A wire with six sharp bends

A hard-walled strip of width 1 has mitred corners. Its centre line comes from infinity, turns 150° left at A, runs 5, turns 105° right at B, runs 1, turns 30° left at C, runs 1, turns 90° right at D, runs 2, turns 90° left at E, runs 1, turns 30° left at F, and goes on for ever. Bound the eigenvalues λₙ of −∇² below the continuum's edge π².

Bounds are rounded outwards (lower ones down, upper ones up), and the sector's radius is rounded down. Gaps and binding energies come from the printed numbers.

A 30° sector of radius 3.863 fits into the outer corner at A, out to the inner corner. The first zero of J₆ is below 9.937, so λ₁ ≤ (9.937/3.863)² ≤ 6.618, which is already below the edge.

Let the two leads start 1/4 beyond the first and last inner corners. Cut each lead off. A hard wall at the cut raises the levels. A Robin wall with the coefficient κ = √(t − ε), where t is that lead's threshold, can only lower any level that lies below the energy ε. With ε at the edge, finite elements (Lehmann–Goerisch from below, Ritz from above) bracket the count:

lead kept, in widths | Robin levels ≥ | hard levels ≤ | count | time
0 | 5.648, 8.433, 8.910, 9.892 | 6.019, 8.451, 9.229, 10.23 | 3 | 0.6 s
1/2 | 5.800, 8.440, 8.994, 9.896 | 5.856, 8.447, 9.123, 10.09 | 3 | 0.7 s
3/2 | 5.822, 8.442, 9.042, 9.890 | 5.833, 8.445, 9.065, 9.987 | 3 | 0.7 s

Putting ε at each level gives the lower bounds below, and trial tails that decay at the rate κ give the upper ones. Binding is the edge minus the upper bound.

n | κ | lower | upper | binding/edge | gap/binding
1 | 2.009 | 5.8242 | 5.8298 | 40.9% | 0.14%
2 | 1.193 | 8.44358 | 8.44386 | 14.4% | 0.020%
3 | 0.9029 | 9.05340 | 9.05397 | 8.26% | 0.070%

So exactly three levels lie below the edge. By the same method, a lone bend has its lowest level in [9.8597, 9.8599] at 30°, [9.1690, 9.1702] at 90°, [8.6429, 8.6454] at 105° and [5.8233, 5.8309] at 150°. So by the upper bounds λ₁ binds 1.00 times as strongly as the sharpest bend alone. The table gives the trial probabilities (uncertified).

n | AB | BC | CD | DE | EF | both ends
1 | 50.0% | <0.1% | <0.1% | <0.1% | <0.1% | 50.0%
2 | 32.9% | 33.2% | 18.0% | 13.8% | 1.8% | 0.3%
3 | 12.2% | 6.4% | 2.4% | 41.1% | 28.7% | 9.2%